Is there a gap in a qubit chain with the moves 0001 ↔ 0100 and 0110 ↔ 1100?

Each site of an infinite chain has the states |0⟩, |1⟩, and H = Σhᵢ, where hᵢ acts on 4 consecutive sites as P₁ + P₂ + P₃, with orthogonal projectors on
P₁: |0001⟩ − |0100⟩
P₂: |0110⟩ − 3|1100⟩
P₃: |1010⟩
Bound Δ, the infimum of the positive spectrum over all finite defects and domain walls between zero-energy states.

All bounds are rounded outwards (lower ones down, upper ones up).

The moves conserve the count N(1). Up to period 3, the repeating patterns on which no term acts are 0 and 1.

On 5 sites, h₁+h₂ splits the strings on which it acts into connected classes:
00001 00100 (and 4 more with this spectrum): [[1,−1], [−1,1]]/2, eigenvalues 0, 1
00110 01100 11000: [[1,−3,0], [−3,10,−3], [0,−3,9]]/10, eigenvalues 0, 7/10, 13/10
01010 (and 2 more with this spectrum): 1
10001 10100: [[1,−1], [−1,3]]/2, characteristic polynomial 2x² − 4x + 1, eigenvalues (2 − √2)/2, (2 + √2)/2

On 7 sites, h₁+h₂+h₃+h₄ has these lowest classes:
the 10 strings connected to 0000011: eigenvalues 0, 0.0577, 0.394, 0.540, 0.836, …
0000101 0010001 0010100 (and 2 more with this spectrum): [[1,−1,0], [−1,2,−1], [0,−1,3]]/2, characteristic polynomial (x − 1)(4x² − 8x + 1), eigenvalues (2 − √3)/2, 1, (2 + √3)/2
0001101 0011001 0100101 0110001 0110100 1100001 1100100: [[6,−3,−5,0,0,0,0], [−3,10,0,−3,0,0,0], [−5,0,5,0,0,0,0], [0,−3,0,15,−5,−3,0], [0,0,0,−5,16,0,−3], [0,0,0,−3,0,14,−5], [0,0,0,0,−3,−5,14]]/10, eigenvalues 0.00141, 0.601, 0.832, 1.17, …
0011011 0110011 1100011 1101001 (and 1 more with this spectrum): [[1,−3,0,0], [−3,10,−3,0], [0,−3,14,−5], [0,0,−5,15]]/10, characteristic polynomial 200x⁴ − 800x³ + 992x² − 384x + 1, eigenvalues 0.00262, 0.787, 1.21, 2.00
1000110 1001100 1010010 1011000 1110000: [[6,−3,−5,0,0], [−3,10,0,−3,0], [−5,0,15,0,0], [0,−3,0,10,−3], [0,0,0,−3,9]]/10, characteristic polynomial (x − 1)(2000x⁴ − 8000x³ + 10540x² − 5080x + 729), eigenvalues 0.250, 0.590, 1, 1.41, …
1000111 1010011: [[1,−1], [−1,3]]/2, characteristic polynomial 2x² − 4x + 1, eigenvalues (2 − √2)/2, (2 + √2)/2

Lower bounds. Let εₘ be the least nonzero level of m consecutive terms with open ends. Terms more than 3 apart commute, so their products are ≥ 0, and ‖h‖ ≤ 1. Squaring the block and adding its translates, as Knabe did, then gives Δ ≥ (mεₘ − 3²)/(m − 3), which no length below makes positive. A semidefinite program also looks for a γ for which H² − γH splits into positive m-term pieces and positive distant products, so Δ ≥ γ.
m | largest matrix | εₘ ≥ | in the class of | unknowns in the program | γ | seconds
4 | 10 | 0.00141 | 0001101 | 55 | fails (≈ −0.82) | 0.09
5 | 14 | 0.000261 | 01101101 | 203 | fails (≈ −0.72) | 0.2
6 | 33 | 0.000261 | 011011011 | – | not run | 0.1
7 | 55 | 0.000238 | 0110110110 | – | not run | 0.2
8 | 112 | 0.000238 | 10110110110 | – | not run | 0.3
9 | 222 | 0.000238 | 010110110110 | – | not run | 0.4

Upper bounds. H maps a finite defect in such patterns only to other shapes and positions of it, and any positive level among these is at least Δ (z is the Bloch phase per step, tried at ±1). A search of hundreds of defects for low levels gave these examples:
- …111 00 111… and …111 0110 111… form a closed class, which stays in place. On it 10H = [[9,−3], [−3,1]]. Here there is 1 zero mode, and the next level is 1.
- …111 0010 111… and …111 011010 111… form a closed class, which stays in place. On it 10H = [[9,−3], [−3,11]]. Here the lowest level is (10 − √10)/10 ≤ 0.6838.
- …000 1 000… only hops, in steps of 2. On it 2H = 2 − z − z⁻¹. Its rank is 0 at z = 1 but 1 at z = −1. So a band rises continuously from zero, as about 2.0 times the squared change in wave number.

Hence Δ = 0, and no block of any length could give a positive bound.